4-state Potts model on the simple cubic lattice, with J₁, J₂ and J₃

The infinite simple cubic lattice consists of the integer points (x, y, z), with metric R² = x² + y² + z². Each site has one of 4 colours s, and H = Σ J δ(sᵢ, sⱼ), counting each pair once, with couplings labelled by symmetry class.

class | R² | example | pairs per site
1 | 1 | (0,0,0) to (1,0,0) | 3
2 | 2 | (0,0,0) to (1,1,0) | 6
3 | 3 | (0,0,0) to (1,1,1) | 4

Bound the ground-state energy per site, E₀, for (J₁, J₂, J₃) = (−4, 4, −1), (−5, 2, 3) and (3, 1, 1).

With spatial averages P = ⟨δ(sᵢ, sⱼ)⟩, the energy per site is E = 3J₁P₁ + 6J₂P₂ + 4J₃P₃. An inequality that holds in every state of a small cluster can be averaged over all the cluster's symmetry images. That makes it a linear constraint on these moments in any configuration, periodic or not. Below, a, b, c, … are the values on a cluster's sites, in order, and brackets give the classes of their pairs. Each step adds a constraint that the last optimum violates, and minimizes E again. The steps were picked from a wider search, with the final certificate known.

For (−4, 4, −1), E = −12P₁ + 24P₂ − 4P₃. Term by term, E ≥ −16 at the moments (P₁, P₂, P₃) = (1, 0, 1).
On the right triangle a (0,0,0), b (1,0,0), c (0,1,0) [ab, ac in class 1; bc in 2], weights −1, 1, 1 give ⟨Σ N²⟩ = 3 − 4P₁ + 2P₂ ≥ 1, or L₁ = 1 − 2P₁ + P₂ ≥ 0. Here N is the total weight of the sites of one colour, and 4 integers with a given sum have the least Σ N² when as equal as possible. It was −1 at the last optimum; now linear programming gives E ≥ −10 at (1/2, 0, 1).
On the right triangle a (0,0,0), b (1,1,0), c (0,0,1) [ac in 1; ab in 2; bc in 3], weights 1, 1, −1 give ⟨Σ N²⟩ = 3 − 2P₁ + 2P₂ − 2P₃ ≥ 1, or L₂ = 1 − P₁ + P₂ − P₃ ≥ 0. It was −1/2; now E ≥ −8 at (1/2, 0, 1/2).
On the tetrahedron a (0,0,0), b (1,0,0), c (0,1,0), d (1,1,1) [ab, ac in 1; bc, bd, cd in 2; ad in 3], weights −1, 1, 1, 1 give ⟨Σ N²⟩ = 4 − 4P₁ + 6P₂ − 2P₃ ≥ 1+1, or L₃ = 1 − 2P₁ + 3P₂ − P₃ ≥ 0. It was −1/2; now E ≥ −6 at (1/2, 0, 0).
On the tetrahedron a (0,0,0), b (1,0,0), c (0,1,0), d (0,0,1) [ab, ac, ad in 1; bc, bd, cd in 2], weights −1, 1, 1, 1 give ⟨Σ N²⟩ = 4 − 6P₁ + 6P₂ ≥ 1+1, or L₄ = 1 − 3P₁ + 3P₂ ≥ 0. It was −1/2; now E ≥ −16/3 at (1/3, 0, 1/3).
On a (0,0,0), b (1,0,0), c (0,1,0), d (0,0,1), e (1,1,1) [ab, ac, ad in 1; bc, bd, be, cd, ce, de in 2; ae in 3], weights −1, 1, 1, 1, 1 give ⟨Σ N²⟩ = 5 − 6P₁ + 12P₂ − 2P₃ ≥ 1+1+1, or L₅ = 1 − 3P₁ + 6P₂ − P₃ ≥ 0. It was −1/3; now E ≥ −4 at (1/2, 1/6, 1/2).
The certificate is E + 4 = 4L₅, in which no term is negative. From above, a search of periodic cells suggests colour 1 at (0,0,0); colour 2 at (0,0,1); colour 3 at (1,0,0); otherwise colour 4, with periods (1,1,1), (1,−1,1), (−1,1,1) (4-site cell). Per cell 0 of 12, 0 of 24 and 16 of 16 pairs are alike, and the moments are (0, 0, 1), so E₀ = −4.
Relative to the ordering energy (a uniformly random configuration’s energy minus this one’s), 2 + 4 = 6, the gap went 200%, 100%, 67%, 33%, 22%, 0, and dropping one constraint reopens it to 22% (L₅). The simpler choice of colour 1 where z ≡ 0 mod 2; otherwise colour 2 (2-site cell) has moments (2/3, 1/3, 0), so the certificate's nonzero term is L₅ = 1, and it lies 4·1 = 4 above the lower bound.

For (−5, 2, 3), E = −15P₁ + 12P₂ + 12P₃. With L₁ to L₅, E ≥ −6 at (2/3, 1/3, 0).
The certificate is E + 6 = 3L₁ + 3L₄ + 12P₃. Take colour 1 where z ≡ 0 mod 2; otherwise colour 2 (2-site cell). Per cell 4 of 6, 4 of 12 and 0 of 8 pairs are alike, which matches the optimum, so E₀ = −6.
Relative to the ordering energy, 9/4 + 6 = 33/4, dropping one constraint reopens the gap to 12% (L₁) or 12% (L₄). For general couplings the multipliers are −3J₁ − 6J₂ on L₁, J₁ + 4J₂ on L₄ and 4J₃ on P₃. Varying J₂ alone, the proof holds for 5/4 ≤ J₂ ≤ 5/2. Above 5/2 the structure is beaten by colour 1 at (0,0,0); colour 2 at (0,0,1); colour 3 at (0,1,1); otherwise colour 4, with periods (1,0,0), (0,2,0), (0,0,2) (4-site cell), with moments (1/3, 0, 0).

For (3, 1, 1), E = 9P₁ + 6P₂ + 4P₃. With L₁ to L₅, E ≥ 0 at (0, 0, 0).
On a (0,0,0), b (1,0,0), c (0,1,0), d (1,1,0), e (0,0,1) [ab, ac, ae, bd, cd in 1; ad, bc, be, ce in 2; de in 3], unit weights give ⟨Σ N²⟩ = 5 + 10P₁ + 8P₂ + 2P₃ ≥ 4+1+1+1, or L₆ = −1 + 5P₁ + 4P₂ + P₃ ≥ 0. It was −1; now E ≥ 3/2 at (0, 1/4, 0).
On a (0,0,0), b (1,0,0), c (0,1,0), d (1,1,0), e (0,0,1), f (1,0,1) [ab, ac, ae, bd, bf, cd, ef in 1; ad, af, bc, be, ce, df in 2; cf, de in 3], unit weights give ⟨Σ N²⟩ = 6 + 14P₁ + 12P₂ + 4P₃ ≥ 4+4+1+1, or L₇ = −2 + 7P₁ + 6P₂ + 2P₃ ≥ 0. It was −1/2; now E ≥ 2 at (0, 1/3, 0).
The certificate is E − 2 = L₇ + 2P₁ + 2P₃. Take colour 1 where 2x + 2y + z ≡ 0 mod 4; colour 2 for 3; colour 3 for 2; otherwise colour 4 (4-site cell). Per cell 0 of 12, 8 of 24 and 0 of 16 pairs are alike, which matches the optimum, so E₀ = 2.
Relative to the ordering energy, 19/4 − 2 = 11/4, the gap went 73%, 18%, 0, and dropping one constraint reopens it to 18% (L₇). As P₂ = 1/3 + (1/6)L₇ − (7/6)P₁ − (1/3)P₃, any configuration within ε of E₀ has 1/3 − (7/12)ε ≤ P₂ ≤ 1/3 + (1/6)ε.

The searches whose results were kept took 0.02 s, with candidate clusters and inequalities already listed.